The spectral gap from a supersymmetric partner

(a) On the line let W = −(1/4)e^(−x) + 3 + 3e^x and H₋ = −d²/dx² + W² − W′. Its gap Δ is the slowest relaxation rate of the diffusion dX = −2W(X)dt + √2·dB. Bound Δ.
(b) As in (a), with W = −3e^(−x) + 3 + 3e^x.

Bounds are rounded outwards (lower ones down, upper ones up). Percentages come from the rounded numbers as printed.

(a) With Q = d/dx + W, H₋ = Q†Q annihilates the normalizable exp(−∫W). QQ† has the same spectrum without that zero, so Δ is the lowest level of H = QQ† = −d²/dx² + V, with V = W² + W′. Put y = e^(−x) > 0, so that y′ = −y and V = y²/16 − 5y/4 + 15/2 + 21/y + 9/y².

As H = H₋ + 2W′ and
  y(2W′ − 24/7) = y²/2 − 24y/7 + 6 = (1/2)(y − 24/7)² + 6/49 ≥ 0
the Bakry–Émery bound is Δ ≥ 24/7 > 3.428.

For real w(x), integrating ‖ψ′ + wψ‖² by parts gives H = A†A + U, with A = d/dx + w and U = V + w′ − w². As A†A ≥ 0, Δ ≥ inf U, and a number lies under U if the difference can be written with no negative term.

With w = by + a, U = (1/16 − b²)y² − (2ab + b + 5/4)y + 15/2 − a² + 21/y + 9/y², and inf U is largest near a = 2.47 and b = −0.250. For w = 5/2 − y/4,
  w′ = y/4 and w² = y²/16 − 5y/4 + 25/4
  U = y/4 + 5/4 + 21/y + 9/y²
  y²(U − 71/12) = y³/4 − 14y²/3 + 21y + 9 = (y − 19/2)²(y/4 + 1/12) + y/48 + 71/48 ≥ 0
so Δ ≥ 71/12 > 5.916.

With w = ky + b + a/y, U = (1/16 − k²)y² − (2bk + k + 5/4)y − 2ak − b² + 15/2 + (−2ab + a + 21)/y + (9 − a²)/y², and inf U is largest near a = 3.00, b = 2.21 and k = −0.250. For w = −y/4 + 9/4 + 3/y,
  w′ = y/4 + 3/y and w² = y²/16 − 9y/8 + 57/16 + 27/(2y) + 9/y²
  U = y/8 + 63/16 + 21/(2y)
  y(U − 249/40) = y²/8 − 183y/80 + 21/2 = (1/8)(y − 183/20)² + 111/3200 ≥ 0
so Δ ≥ 249/40 = 6.225.

No orthogonality is needed for an upper bound on the partner. Take ψ = φ = y^(31/10) e^(−3y/10), so that ψ′/φ = 3y/10 − 31/10. Averaging over the normalized φ², ⟨yⁿ⁺¹⟩/⟨yⁿ⟩ = (5n + 31)/3, so ⟨1/y²⟩ = 3/182, ⟨1/y⟩ = 3/26, ⟨y⟩ = 31/3 and ⟨y²⟩ = 124. Then
  kinetic = ⟨9y²/100 − 93y/50 + 961/100⟩ = 279/25 − 961/50 + 961/100 = 31/20
  potential = ⟨y²/16 − 5y/4 + 15/2 + 21/y + 9/y²⟩ = 31/4 − 155/12 + 15/2 + 63/26 + 27/182 = 103/21
and Δ ≤ 31/20 + 103/21 = 2711/420 < 6.455.

So 6.225 ≤ Δ ≤ 6.455, a gap of 3.6% of Δ itself. Numerically (uncertified) Δ ≈ 6.4352. On the same scale the lower bounds 3.428, 5.916 and 6.225 miss it by 47%, 8.1% and 3.3%, and the upper by 0.31%.

(b) Put y = e^(−x) > 0, so that y′ = −y and V = 9y² − 15y − 9 + 21/y + 9/y².

As H = H₋ + 2W′ and
  y(2W′ − 12) = 6y² − 12y + 6 = 6(y − 1)² ≥ 0
the Bakry–Émery bound is Δ ≥ 12.

With w = ky + b + a/y, U = (9 − k²)y² − (2bk + k + 15)y − 2ak − b² − 9 + (−2ab + a + 21)/y + (9 − a²)/y², and inf U is largest near a = 3.00, b = 2.60 and k = −3.00. For w = −3y + 8/3 + 3/y,
  w′ = 3y + 3/y and w² = 9y² − 16y − 98/9 + 16/y + 9/y²
  U = 4y + 17/9 + 8/y
  y(U − 66/5) = 4y² − 509y/45 + 8 = 4(y − 509/360)² + 119/32400 ≥ 0
so Δ ≥ 66/5 = 13.2.

Take ψ = φ = y⁷ e^(−9y/2), so that ψ′/φ = 9y/2 − 7. Averaging over the normalized φ², ⟨yⁿ⁺¹⟩/⟨yⁿ⟩ = (n + 14)/9, so ⟨1/y²⟩ = 27/52, ⟨1/y⟩ = 9/13, ⟨y⟩ = 14/9 and ⟨y²⟩ = 70/27. Then
  kinetic = ⟨81y²/4 − 63y + 49⟩ = 105/2 − 98 + 49 = 7/2
  potential = ⟨9y² − 15y − 9 + 21/y + 9/y²⟩ = 70/3 − 70/3 − 9 + 189/13 + 243/52 = 531/52
and Δ ≤ 7/2 + 531/52 = 713/52 < 13.712.

So 13.200 ≤ Δ ≤ 13.712, a gap of 3.8% of Δ itself. Numerically (uncertified) Δ ≈ 13.6443. On the same scale the lower bounds 12.000 and 13.200 miss it by 12% and 3.3%, and the upper by 0.50%.